A waveguide of width 4 with one bulge

x | 0 | 6 | 12 | 14 | 18
ceiling | 4 | 6 | 9 | 5 | 3
floor | 0 | 1 | 2 | 0 | −1

Two hard walls run straight between these heights, and level beyond them. Bound the eigenvalues λₙ of −∇² below the continuum.

Bounds are rounded outwards (lower ones down, upper ones up), and all levels with the potential V are rounded down. Gaps and percentages come from the printed numbers.

The continuum's edge is π²/16 = 0.6168503. A cross-section of width w costs at least V = π²/w², so the lowest level of −f″ + Vf is a lower bound. Trial states f(x) times the local transverse ground state instead see W = V + (π²(a² + ab + b²)/3 + (a − b)²/4)/w², where a and b are the floor's and ceiling's slopes. So every level of −f″ + Wf is an upper bound (Born–Huang).

x | w | a, b | Ww²
0 to 6 | 4 to 5 | 1/6, 1/3 | 115π²/108 + 1/144 = 10.52
6 to 12 | 5 to 7 | 1/6, 1/2 | 121π²/108 + 1/36 = 11.09
12 to 14 | 7 to 5 | −1, −2 | 10π²/3 + 1/4 = 33.15
14 to 18 | 5 to 4 | −1/4, −1/2 | 55π²/48 + 1/64 = 11.32

At the energy edge − κ², the solution that decays on the left starts with f′/f = κ. By Sturm, a level lies lower exactly if f has a node or ends with f′/f < −κ. In unit steps, integrate with each step's least V at κ = 0.56, and with its largest W at κ = 0.42. The integration carries unrounded values.

to x | w there | least V | f′/f | largest W | f′/f
1 | 25/6 | 0.568 | 0.531 | 0.657 | 0.447
2 | 13/3 | 0.526 | 0.494 | 0.606 | 0.424
3 | 9/2 | 0.487 | 0.455 | 0.560 | 0.383
4 | 14/3 | 0.453 | 0.417 | 0.519 | 0.335
5 | 29/6 | 0.422 | 0.380 | 0.483 | 0.283
6 | 5 | 0.395 | 0.342 | 0.450 | 0.228
7 | 16/3 | 0.347 | 0.288 | 0.443 | 0.188
8 | 17/3 | 0.307 | 0.227 | 0.390 | 0.115
9 | 6 | 0.274 | 0.161 | 0.345 | 0.015
10 | 19/3 | 0.246 | 0.088 | 0.308 | −0.122
11 | 20/3 | 0.222 | 0.004 | 0.276 | −0.340
12 | 7 | 0.201 | −0.101 | 0.249 | −0.854
13 | 6 | 0.201 | −0.230 | 0.921 | −1.683
14 | 5 | 0.274 | −0.338 | 1.326 | node
15 | 19/4 | 0.395 | −0.372 | 0.502 | –
16 | 9/2 | 0.437 | −0.377 | 0.559 | –
17 | 17/4 | 0.487 | −0.316 | 0.627 | –
18 | 4 | 0.546 | −0.128 | 0.708 | –

The first ends above −0.56 with no node, so no level is below 0.3032. The second has a node, so λ₁ ≤ 0.4405. These and finer steps give these levels, where with V only the first is a bound:

step | levels with V | with W
1 | 0.3044, 0.4662, 0.5835 | 0.4350, 0.60830
1/4 | 0.3181, 0.4827, 0.5955 | 0.4166, 0.5930
1/32 | 0.3225, 0.4878, 0.5988 | 0.4116, 0.5883

Cutting off a lead 1.5 widths down with a Robin wall of coefficient κ leaves a tail that costs at least its threshold minus κ². So λₙ is at least the smaller of that and the cut region's n-th level, which finite elements bound by Lehmann–Goerisch. The same functions, with tails that decay at the rate κ, give upper bounds. Binding is the edge minus the upper bound.

n | κ | lower | upper | binding/edge | gap/binding
1 | 0.4781 | 0.388147 | 0.388148 | 37.1% | 0.00044%
2 | 0.2324 | 0.562821 | 0.562825 | 8.76% | 0.0074%

Neumann cuts at x = 0 and 18 leave level 3 at or above 0.6278, so exactly two levels lie below the edge. Of the binding energies of the first two, in steps of 1/32, V gives 129% and 239%, and W gives 90% and 53%. The stepped V also has one spurious level.